Lowest level of a nonomino with free and hard walls

· A B ·
C D E ·
F G H I

In the union of these 9 unit squares, a particle has the energy ∫|∇ψ|² + ∮αψ², so that ∂ψ/∂n + αψ = 0 on the boundary. Here α = ∞ (hard, ψ = 0) along the left of CF, the left of A and the right of BE; and α = 0 (free, or Neumann) on every other wall. Bound the lowest eigenvalue λ, in the continuum. Which shared edges matter most to the lower bound?

Bounds are rounded outwards (lower ones down, upper ones up). Gaps and losses come from the printed bounds.

Along a straight run of squares, the energy per unit probability is at least the lowest level of an interval with the same length and end coefficients.

direction | runs | length | α at the ends | level ≥
along x | AB | 2 | ∞, ∞ | 2.467
along x | CDE | 3 | ∞, ∞ | 1.096
along x | FGHI | 4 | 0, ∞ | 0.154
along y | ADG, BEH | 3 | 0, 0 | 0
along y | CF | 2 | 0, 0 | 0
along y | I | 1 | 0, 0 | 0

No square's two runs are cheaper than F's, so slicing gives λ ≥ 0.154.

From above, try a piecewise bilinear ψ with these corner values:

 ·  0  2  0  ·
 0  0  4  0  ·
 0  8 11  0 20
 0 11 14 18 17

Summed over A to I, ∫|∇ψ|² = (64 + 64 + 256 + 412 + 460 + 564 + 108 + 960 + 1320)/6 = 2104/3 and ∫ψ² = (112 + 112 + 256 + 1396 + 724 + 1092 + 4410 + 4584 + 7356)/36 = 10021/18. So λ ≤ 12624/10021 ≤ 1.260.

Hersch's method gives each shared edge its own number p, and adds p∫ψ² over that edge to the energy on one side and −p∫ψ² on the other, which changes nothing in total. Each square then separates into intervals with these Robin coefficients at their ends (α at walls), and λ is at least the lowest square's level. The table gives each interval's two coefficients and its ground state, with rounded constants and coordinates measured within the square, and adds up the exact levels, each rounded down.

square | x ends: ground state | y ends: ground state | level ≥
A | (∞, 0.4): sin(1.79x) | (−1.5, 0): cosh(1.62(1−y)) | 3.206 − 2.631 = 0.575
B | (−0.4, ∞): sin(1.26(1−x)) | (−0.8, 0): cosh(1.03(1−y)) | 1.598 − 1.066 = 0.532
C | (∞, −0.7): sin(0.921x) | (−0.3, 0): cosh(0.577(1−y)) | 0.847 − 0.333 = 0.514
D | (0.7, −0.2): cos(0.555x − 0.90) | (−0.5, 1.5): sin(0.432(1−y) + 0.28) | 0.307 + 0.186 = 0.493
E | (0.2, ∞): sin(1.69(1−x)) | (−1.5, 0.8): cosh(1.54(1−y) + 0.57) | 2.851 − 2.385 = 0.466
F | (∞, −0.9): sin(0.542x) | (0, 0.3): cos(0.522y) | 0.294 + 0.272 = 0.566
G | (0.9, −0.4): sin(0.346x + 0.37) | (0, 0.5): cos(0.653y) | 0.119 + 0.426 = 0.545
H | (0.4, −0.6): cosh(0.686x + 0.67) | (0, 1.5): cos(0.988y) | −0.471 + 0.976 = 0.505
I | (0.6, 0): cos(0.705(1−x)) | (0, 0): 1 | 0.497

Hence λ ≥ 0.466, set by E. Subdividing tightens this. Each row below uses the optimal p on its grid for the lower bound, and Rayleigh–Ritz with piecewise biquadratic functions for the upper one. Graded parts grow as 1:3:5:… from both ends.

parts per side | numbers p | functions | lower | upper | gap/upper | time
1 | 11 | 38 | 0.504 | 0.898 | 44% | 6 ms
2 equal | 58 | 150 | 0.566 | 0.834 | 32% | 20 ms
4 graded | 260 | 590 | 0.646 | 0.772 | 16% | 40 ms
8 graded | 1096 | 2334 | 0.693 | 0.749 | 7.5% | 0.1 s
16 graded | 4496 | 9278 | 0.715 | 0.739 | 3.2% | 0.7 s

The undivided squares give 0.5048 with optimal p. Here one edge at a time is held at p = 0, a plain Neumann cut, and the others are re-optimized.

edge | size of its best p | λ ≥ | loss
H–I | 0.61 | 0 | 0.5048
E–H | 1.54 | 0.2573 | 0.2475
F–G | 0.94 | 0.4396 | 0.0652
G–H | 0.40 | 0.4544 | 0.0504
A–D | 1.49 | 0.4677 | 0.0371
D–G | 0.42 | 0.4882 | 0.0166
C–D | 0.67 | 0.4897 | 0.0151
D–E | 0.29 | 0.4993 | 0.0055
B–E | 0.88 | 0.4996 | 0.0052
C–F | 0.37 | 0.5031 | 0.0017
A–B | 0.35 | 0.5033 | 0.0015

The largest p, 1.54 at E–H, isn't the most needed: its two squares hold 25% of the best trial state, and those of H–I hold 78%.